Is the CCSD density matrix that of any state? Guanidine (CH₅N₃) with C–N1 at 2.3 Å, (8e, 8o)

The model geometry is C1, with these bond lengths in Å: C–N1 1.38; C–N2 1.39; C–N3 1.27; N1–H1 1.01; N1–H2 1.01; N2–H3 1.01; N2–H4 1.01; N3–H5 1.01. Angles: N2–C–N1 114°, N3–C–N1 119°, H1–N1–C 116°, H2–N1–C 112°, H3–N2–C 117°, H4–N2–C 116°, H5–N3–C 114°. Dihedrals: N2–C–N1–H1 32°, N3–C–N1–H1 −148°, H2–N1–C–N2 166°, H3–N2–C–N1 22°, H4–N2–C–N1 161°, H5–N3–C–N1 −175°. From there C–N1 is set to 2.3 Å, the pieces moving rigidly. H is the Coulomb Hamiltonian of 8 electrons in the 8 natural orbitals of a singlet CASSCF/6-31G solution, with 12 inner orbitals kept full. This finite model is defined by its integrals in double precision, and its lower bounds say nothing about the continuum.

Orbitals (main atomic weights):
1: σ(C–N3); N3 2p 54%, C 2p 24%
2: σ(N1–H1); N1 2p 54%, H1 1s 36%
3: π(C–N3); N3 2p 62%, C 2p 37%
4: σ(C–N1); N1 2p 52%, C 2p 31%
5: σ*(C–N1); N1 2p 42%, C 2p 32%
6: π*(C–N3); C 2p 54%, N3 2p 38%
7: σ*(N1–H1); H1 1s 57%, N1 2p 28%
8: σ*(C–N3); N3 2p 30%, C 2p 29%, C 2s 23%

The determinant Φ with occupations |22220000⟩ lies at −203.8354 hartree. E is H's lowest singlet eigenvalue, in millihartree (mEh) from there, and −E will be called the correlation energy. Which positivity conditions do the CCSD moments break, and does that take the CCSD energy below E?

Energy bounds are rounded outwards (lower ones down, upper ones up), and the Hartree–Fock, MP2, CCSD and CCSD(T) energies towards E. The bounds' gaps, and the percentages that follow, come from the printed numbers.

⟨H⟩ is linear in the one- and two-electron density matrices (the moments), so its minimum under conditions that every state obeys is a lower bound, here certified in interval arithmetic. The minimizing moments are called the optimum. With annihilators a, occupations n = a†a and their total N, ⟨B†B⟩ ≥ 0 for any linear combination B of monomials aa (D), a†a† (Q) or a†a (G). For aaa (T1) or a†aa (T2), the three-electron terms cancel in ⟨B†B + BB†⟩ ≥ 0. The moments are spin-invariant, and obey the sum rules ⟨X(N − 8)⟩ = ⟨XS_z⟩ = 0 for X = 1 or a†a.

Full CI (1,764 singlet functions) gives a state Ψ with the leading weights |22220000⟩ 0.824, |22202000⟩ 0.115, |22020200⟩ 0.024, |12120101⟩ 0.0089, |20220020⟩ 0.0073, |22111100⟩ 0.0052. Ψ proves E ≤ −164.163 and is numerically exact, so a lower bound's gap to that is its own slack. MP2, CCSD (iterated from the CISD amplitudes) and CCSD(T) are floating-point values for the same H, on the restricted Hartree–Fock solution that Φ relaxes to. Its HOMO–LUMO gap is 0.49 hartree. In mEh from Φ, it lies at −0.824, MP2 at −113.658, CCSD at −163.165 and CCSD(T) at −163.880.

The CCSD moments are symmetrized matrix elements between its left (Λ) and right states. They obey the sum rules and give its energy, but since the two states differ, squares need not be positive. Like the optima, they are uncertified. In this selection, n with no arrow counts both spins, and S is an orbital's spin.
rounded mean of | Ψ | CCSD | DQG+T1+T2 | DQG
n₁ | 1.980 | 1.981 | 1.980 | 1.977
n₂ | 1.979 | 1.979 | 1.978 | 1.976
n₃ | 1.927 | 1.928 | 1.926 | 1.912
n₄ | 1.748 | 1.749 | 1.747 | 1.742
n₅ | 0.253 | 0.252 | 0.253 | 0.262
n₆ | 0.073 | 0.072 | 0.074 | 0.084
n₇ | 0.021 | 0.021 | 0.021 | 0.024
n₈ | 0.020 | 0.019 | 0.020 | 0.022
a†₅↑a†₅↓a₄↓a₄↑ | −0.325 | −0.324 | −0.324 | −0.328
a†₆↑a†₆↓a₃↓a₃↑ | −0.162 | −0.162 | −0.163 | −0.172
a†₇↑a†₇↓a₂↓a₂↑ | −0.094 | −0.094 | −0.094 | −0.098
S₁·S₈ | −0.007 | −0.006 | −0.006 | −0.007
S₃·S₆ | −0.006 | −0.005 | −0.005 | −0.004

An eigenvalue is the least value of a condition's mean square over B with coefficients of norm 1. For the CCSD moments:
condition | eigenvalue | its operator B
D | −0.00045 | 0.67 a₆↓a₅↑ − 0.67 a₆↑a₅↓ + 0.20 a₈↓a₆↑ − 0.20 a₈↑a₆↓ + …
Q | −0.00047 | 0.69 a†₃↑a†₄↓ − 0.69 a†₃↓a†₄↑ − 0.11 a†₁↑a†₃↓ + 0.11 a†₁↓a†₃↑ + …
G | −0.00093 | 0.76 a†₃↑a₆↓ + 0.57 a†₄↑a₅↓ − 0.18 a†₅↑a₄↓ − 0.16 a†₂↑a₇↓ − 0.11 a†₆↑a₃↓ + …
T1 | −0.00006 | 0.75 a₆↓a₆↑a₁↑ + 0.46 a₈↑a₆↓a₃↑ − 0.30 a₈↑a₆↑a₃↓ + 0.24 a₅↓a₅↑a₄↑ − 0.17 a₈↓a₆↑a₃↑ + …
T2 | −0.0021 | 0.50 n₅↑a₄↑ + 0.50 n₅↓a₄↑ − 0.46 a†₄↓a₅↓a₅↑ − 0.37 n₄↓a₄↑ + 0.14 n₆↓a₄↑ + …

CCSD violates D, for example on orbitals 1 [σ(C–N3)], 3 [π(C–N3)] and 6 [π*(C–N3)]. Take B₁ = a₁↓a₁↑, B₂ = a₃↓a₃↑ and B₃ = a₆↓a₆↑.
rounded mean of | Ψ | CCSD
B₁†B₁ = n₁↑n₁↓ | 0.98416 | 0.98460
B₂†B₂ = n₃↑n₃↓ | 0.95542 | 0.95527
B₃†B₃ = n₆↑n₆↓ | 0.02807 | 0.02746
B₁†B₂ = a†₁↑a†₁↓a₃↓a₃↑ | 0.00308 | 0.00310
B₁†B₃ = a†₁↑a†₁↓a₆↓a₆↑ | −0.01295 | −0.01278
B₂†B₃ = a†₃↑a†₃↓a₆↓a₆↑ | −0.16221 | −0.16190
For B = B₁ + 9B₂ + 53B₃, the last column gives ⟨B†B⟩ = 0.98460 + 81×0.95527 + 2809×0.02746 + 18×0.00310 − 106×0.01278 − 954×0.16190 = −0.25487, against 1.15621 in Ψ.

CCSD violates Q, for example on orbitals 3 [π(C–N3)], 4 [σ(C–N1)], 5 [σ*(C–N1)] and 6 [π*(C–N3)]. Take B₁ = a†₅↑a†₆↓, B₂ = a†₅↓a†₆↑ and B₃ = a†₃↑a†₄↓.
rounded mean of | Ψ | CCSD
B₁†B₁ = (1−n₅↑)(1−n₆↓) = 1 − n₅↑ − n₆↓ + n₅↑n₆↓ | 0.84429 | 0.84123
B₂†B₂ = (1−n₅↓)(1−n₆↑) = 1 − n₅↓ − n₆↑ + n₅↓n₆↑ | 0.84429 | 0.84123
B₃†B₃ = (1−n₃↑)(1−n₄↓) = 1 − n₃↑ − n₄↓ + n₃↑n₄↓ | 0.00689 | 0.00301
B₁†B₂ = a₆↓a₅↑a†₅↓a†₆↑ = a†₅↓a†₆↑a₆↓a₅↑ | −0.00273 | −0.00305
B₁†B₃ = a₆↓a₅↑a†₃↑a†₄↓ = a†₃↑a†₄↓a₆↓a₅↑ | 0.03905 | 0.04195
B₂†B₃ = a₆↑a₅↓a†₃↑a†₄↓ = a†₃↑a†₄↓a₆↑a₅↓ | −0.03097 | −0.03076
For B = B₁ − B₂ − 23B₃, the last column gives ⟨B†B⟩ = 0.84123 + 0.84123 + 529×0.00301 + 2×0.00305 − 46×0.04195 − 46×0.03076 = −0.06381, against 2.11793 in Ψ.

CCSD violates G, for example on orbitals 3 [π(C–N3)], 4 [σ(C–N1)], 5 [σ*(C–N1)], 6 [π*(C–N3)] and 8 [σ*(C–N3)]. Take B₁ = a†₆↑a₄↓, B₂ = a†₃↑a₈↓ and B₃ = a†₃↑a₅↓.
rounded mean of | Ψ | CCSD
B₁†B₁ = n₄↓(1−n₆↑) = n₄↓ − n₄↓n₆↑ | 0.84281 | 0.83943
B₂†B₂ = (1−n₃↑)n₈↓ = n₈↓ − n₃↑n₈↓ | 0.00411 | 0.00365
B₃†B₃ = (1−n₃↑)n₅↓ = n₅↓ − n₃↑n₅↓ | 0.00543 | 0.00120
B₁†B₂ = a†₄↓a₆↑a†₃↑a₈↓ = −a†₃↑a†₄↓a₈↓a₆↑ | −0.00655 | −0.00612
B₁†B₃ = a†₄↓a₆↑a†₃↑a₅↓ = a†₃↑a†₄↓a₆↑a₅↓ | −0.03097 | −0.03076
B₂†B₃ = (1 − n₃↑)a†₈↓a₅↓ | −0.00050 | −0.00050
For B = B₁ + 5B₂ + 23B₃, the last column gives ⟨B†B⟩ = 0.83943 + 25×0.00365 + 529×0.00120 − 10×0.00612 − 46×0.03076 − 230×0.00050 = −0.02568, against 2.21291 in Ψ.

The lower bounds L are:
conditions | L | gap over −E | seconds
DQ | −1198.866 | 630% | 1.0
DQG | −174.081 | 6.0% | 1.9
DQG+T1 | −166.762 | 1.6% | 3.4
DQG+T1+T2 | −164.584 | 0.26% | 31
Each comes with an identity ⟨H⟩ − L = a sum of squares, which holds for any moments that obey the sum rules. Split by condition, the certificates found give, in mEh:
certificate | moments | D | Q | G | T1 | T2 | rounding | ⟨H⟩ − L
DQ | Ψ | 560.697 | 474.005 | – | – | – | 0.001 | 1034.703
DQ | CCSD | 561.140 | 474.562 | – | – | – | −0.001 | 1035.701
DQG | Ψ | 1.642 | 0.935 | 7.340 | – | – | 0.001 | 9.918
DQG | CCSD | 1.496 | 0.871 | 8.549 | – | – | 0.000 | 10.916
DQG+T1 | Ψ | 0.144 | 0.062 | 1.722 | 0.670 | – | 0.001 | 2.599
DQG+T1 | CCSD | 0.000 | 0.005 | 2.858 | 0.734 | – | 0.000 | 3.597
DQG+T1+T2 | Ψ | 0.007 | 0.016 | 0.173 | 0.003 | 0.220 | 0.002 | 0.421
DQG+T1+T2 | CCSD | 0.010 | −0.006 | 0.586 | 0.017 | 0.812 | 0.000 | 1.419

CCSD is at least 0.998 mEh above E (about 0.61% of −E), although no state has its moments. CCSD(T) is at least 0.283 mEh above E (about 0.17% of −E). MP2 is at least 50.505 mEh above E (about 31% of −E).